Completing the square for a Hulthén potential with exponential terms

(a) A particle in three dimensions has H = −∇² + V with V = −10/(e^r − 1) + 6e^(−r) (ħ²/2m = 1). E₀ is its lowest energy. Bound E₀ from below by factorizing H, and from above by a trial state.
(b) As in (a), with V = −16/(e^r − 1) + 6e^(−r).

Bounds are rounded outwards (lower ones down, upper ones up). Gaps, and the percentages by which bounds miss, come from the rounded numbers as printed.

(a) The ground state has no node, so work among s states. On u = rψ, with u(0) = 0, H acts as −u″ + Vu. Put z = 1 − e^(−r) ∈ (0, 1), so that z′ = 1 − z and V = −10/z + 16 − 6z.

For real W(r), integrating ‖u′ + Wu‖² by parts gives H = A†A + U, with A = d/dr + W and U = V + W′ − W² (it is enough to treat u that vanish near r = 0). As A†A ≥ 0, E₀ ≥ inf U, and a number lies under U if the difference can be written with no negative term.

With W = a/z + b, U = −(a² + a)/z² + (−2ab + a − 10)/z + 16 − b² − 6z, and inf U is largest near a = −0.952 and b = 5.18. For W = 83/16 − 15/(16z),
  W′ = 15/(16z²) − 15/(16z) and W² = 225/(256z²) − 1245/(128z) + 6889/256
  U = 15/(256z²) − 155/(128z) − 2793/256 − 6z
  z²(U + 55/3) = 15/256 − 155z/128 + 5701z²/768 − 6z³ = 6(z − 1/12)²(1 − z) + (325/768)(z − 1/5)² ≥ 0
so E₀ ≥ −55/3 > −18.34.

Upper bound. The mean energy of any trial state is at least E₀. The state u = z e^(−ar) has ⟨zⁿ⁺¹⟩/⟨zⁿ⟩ = (n + 3)/(2a + n + 3), and kinetic energy a(a + 1). So ⟨H⟩ = a(a + 1) − 10(a + 1) + 16 − 18/(2a + 3), which has a minimum near a = 4.37, and a = 9/2 gives E₀ ≤ 99/4 − 55 + 16 − 3/2 = −63/4 = −15.75.

So −18.34 ≤ E₀ ≤ −15.75, a gap of 16% of the binding energy. Numerically (uncertified) E₀ ≈ −15.770. On the same scale the lower bound misses it by 16%, and the upper by 0.13%. In the numerical state, ⟨A†A⟩ makes up 4% of E₀ + 55/3 and ⟨U + 55/3⟩ the other 96%.

(b) Put z = 1 − e^(−r) ∈ (0, 1), so that z′ = 1 − z and V = −16/z + 22 − 6z.

With W = a/z + b, U = −(a² + a)/z² + (−2ab + a − 16)/z + 22 − b² − 6z, and inf U is largest near a = −0.980 and b = 8.30. For W = 83/10 − 39/(40z),
  W′ = 39/(40z²) − 39/(40z) and W² = 1521/(1600z²) − 3237/(200z) + 6889/100
  U = 39/(1600z²) − 79/(100z) − 4689/100 − 6z
  z²(U + 269/5) = 39/1600 − 79z/100 + 691z²/100 − 6z³ = (z − 1/16)²(154/25 − 6z) + 1/3200 + 11z/3200 ≥ 0
so E₀ ≥ −269/5 = −53.8.

Upper bound. The state u = z e^(−ar) has ⟨zⁿ⁺¹⟩/⟨zⁿ⟩ = (n + 3)/(2a + n + 3), and kinetic energy a(a + 1). So ⟨H⟩ = a(a + 1) − 16(a + 1) + 22 − 18/(2a + 3), which has a minimum near a = 7.44, and a = 15/2 gives E₀ ≤ 255/4 − 136 + 22 − 1 = −205/4 = −51.25.

So −53.80 ≤ E₀ ≤ −51.25, a gap of 5.0% of the binding energy. Numerically (uncertified) E₀ ≈ −51.254. On the same scale the lower bound misses it by 5.0%, and the upper by 0.0078%. In the numerical state, ⟨A†A⟩ makes up 1% of E₀ + 269/5 and ⟨U + 269/5⟩ the other 99%.